Consistent marginals for the spin-½ Heisenberg bond-alternating chain with a field along z

Each cell n ∈ ℤ has spins aₙ and bₙ of length ½ (ħ = 1), and

H = Σₙ [aₙ·bₙ + 0.25 bₙ·aₙ₊₁ − 0.75 (aᶻₙ + bᶻₙ)].

Bound the ground-state energy per cell, e, by requiring a cluster's density matrix to look translation invariant.

Gaps and percentages come from the printed, rounded numbers, unless stated otherwise.

On the consecutive sites a₁, b₁, a₂, b₂, a₃, b₃ (written a₁…b₃), sharing each term equally among its copies gives

K = (1/3) (a₁·b₁ + a₂·b₂ + a₃·b₃) + (1/8) (b₁·a₂ + b₂·a₃) − (1/4) (aᶻ₁ + aᶻ₂ + aᶻ₃ + bᶻ₁ + bᶻ₂ + bᶻ₃),

whose translates add up to H. The lowest sectors of K begin at −0.75967 for total Sᶻ = 0 (20 states), −0.731 for 1 (15) and −0.622 for 2 (6). So e ≥ −0.75967 (bounds are verified and rounded outwards). Averaged over translations, the true state has the same reduced density matrix (marginal) on a₁…b₂ and a₂…b₃, and minimizing ⟨K⟩ under that condition raises the bound to −0.75675. To see what matters, each row below requires one more operator to have the same mean on all its copies in the cluster. Each was picked for its gain and simplicity, from up to 13 tried at that step. Any last rows that gained almost nothing are left out.

operator | copies' means in the previous optimal density matrix | e ≥ | part of the full gain so far | lost if only this row is dropped (from unrounded values)
aˣₙbˣₙ + aʸₙbʸₙ | −0.495, −0.489, −0.495 | −0.75844 | 42% | 76%
aᶻₙ | 0.005, 0.001, 0.004 | −0.75843 | 42% | 34%
bᶻₙ | 0.007, −0.001, 0.007 | −0.75798 | 58% | 34%
aᶻₙbˣₙaˣₙ₊₁ + aᶻₙbʸₙaʸₙ₊₁ | 0.004, −0.006 | −0.75745 | 76% | 18%

The multipliers of these conditions add terms that cancel between translates. Rounded, they give the certificate

K′ = 0.34 a₁·b₁ + 0.32 a₂·b₂ + 0.34 a₃·b₃ + 0.125 b₁·a₂ + 0.125 b₂·a₃ − 0.14 aᶻ₁ − 0.45 aᶻ₂ − 0.16 aᶻ₃ − 0.14 bᶻ₁ − 0.45 bᶻ₂ − 0.16 bᶻ₃ − 0.3 (aˣ₁bˣ₁ + aʸ₁bʸ₁) + 0.6 (aˣ₂bˣ₂ + aʸ₂bʸ₂) − 0.3 (aˣ₃bˣ₃ + aʸ₃bʸ₃) + 0.1 (aᶻ₁bˣ₁aˣ₂ + aᶻ₁bʸ₁aʸ₂) − 0.1 (aᶻ₂bˣ₂aˣ₃ + aᶻ₂bʸ₂aʸ₃).

The lowest sectors of K′ begin at −0.757552 for total Sᶻ = 0, −0.747 for 1 and −0.697 for 2. So e ≥ −0.75756. The last row's −0.75745 uses the multipliers before rounding, and the full −0.75675 uses all the conditions, in separate certificates.

Matrix-product states of bond dimension χ give e ≤ −0.7524 (χ = 2), −0.756252 (χ = 4) and −0.756254 (χ = 8 to 32). The best product state found has −0.537500, so the correlation energy is about 0.218754. The table's three lower bounds impose no condition, equal means for the terms of H, and equal marginals. The gap from the third to −0.756254 is given relative to the correlation energy.

best cluster tried of each length | states | no condition | terms of H | marginals | gap | time
a₁b₁a₂ | 8 | −0.961 | −0.787 | −0.787 | 14% | 0.03 s
a₁…b₂ | 16 | −0.7632 | −0.7632 | −0.7632 | 3.2% | 0.03 s
a₁…a₃ | 32 | −0.893 | −0.7604 | −0.75676 | 0.23% | 0.04 s
a₁…b₃ | 64 | −0.75967 | −0.7584 | −0.75675 | 0.23% | 0.06 s
a₁…a₄ | 128 | −0.858 | −0.75793 | −0.756298 | 0.020% | 0.08 s
a₁…b₄ | 256 | −0.7586 | −0.7575 | −0.756298 | 0.020% | 0.2 s
a₁…a₅ | 512 | −0.837 | −0.75720 | −0.756259 | 0.0023% | 2 s

Hence −0.756259 ≤ e ≤ −0.756254. The lower bound comes from the marginals on a₁…a₅, by a separate certificate that is not printed. On a₁…a₅, operators outside H close 99.5% of the gap left at −0.75720.

uncertified mean (a selection) | optimum on 6 spins | on 9 | trial state
aₙ·bₙ | −0.742 | −0.743 | −0.743
bₙ·aₙ₊₁ | −0.058 | −0.052 | −0.052
aᶻₙ | 0.000 | 0.000 | 0.000
bᶻₙ | 0.000 | 0.000 | 0.000
aˣₙbˣₙ + aʸₙbʸₙ | −0.495 | −0.496 | −0.496

The optimum has entropy under 0.01 bits on a₁…b₃ but 0.08 on a₁…b₂, a drop that no translation-invariant state can have. On a₁…a₅ the drop is 0.038 bits.

With coefficient g on O = aᶻₙ + bᶻₙ, equal marginals within a₁…b₄ and freshly optimized trial states with χ ≤ 16 give:

g | e ≥ | e ≤ | product state | gap | ⟨O⟩ at the optimum | in the trial state
−0.375 | −0.756298 | −0.756254 | −0.368750 | 0.011% | 0.000 | 0.000
−0.75 | −0.756298 | −0.756254 | −0.537500 | 0.020% | 0.000 | 0.000
−1.125 | −0.8550 | −0.8503 | −0.8188 | 15% | 0.500 | 0.555
−1.5 | −1.187501 | −1.187499 | −1.187500 | too little correlation energy | 1.000 | 1.000
−2.25 | −1.937501 | −1.937499 | −1.937500 | too little correlation energy | 1.000 | 1.000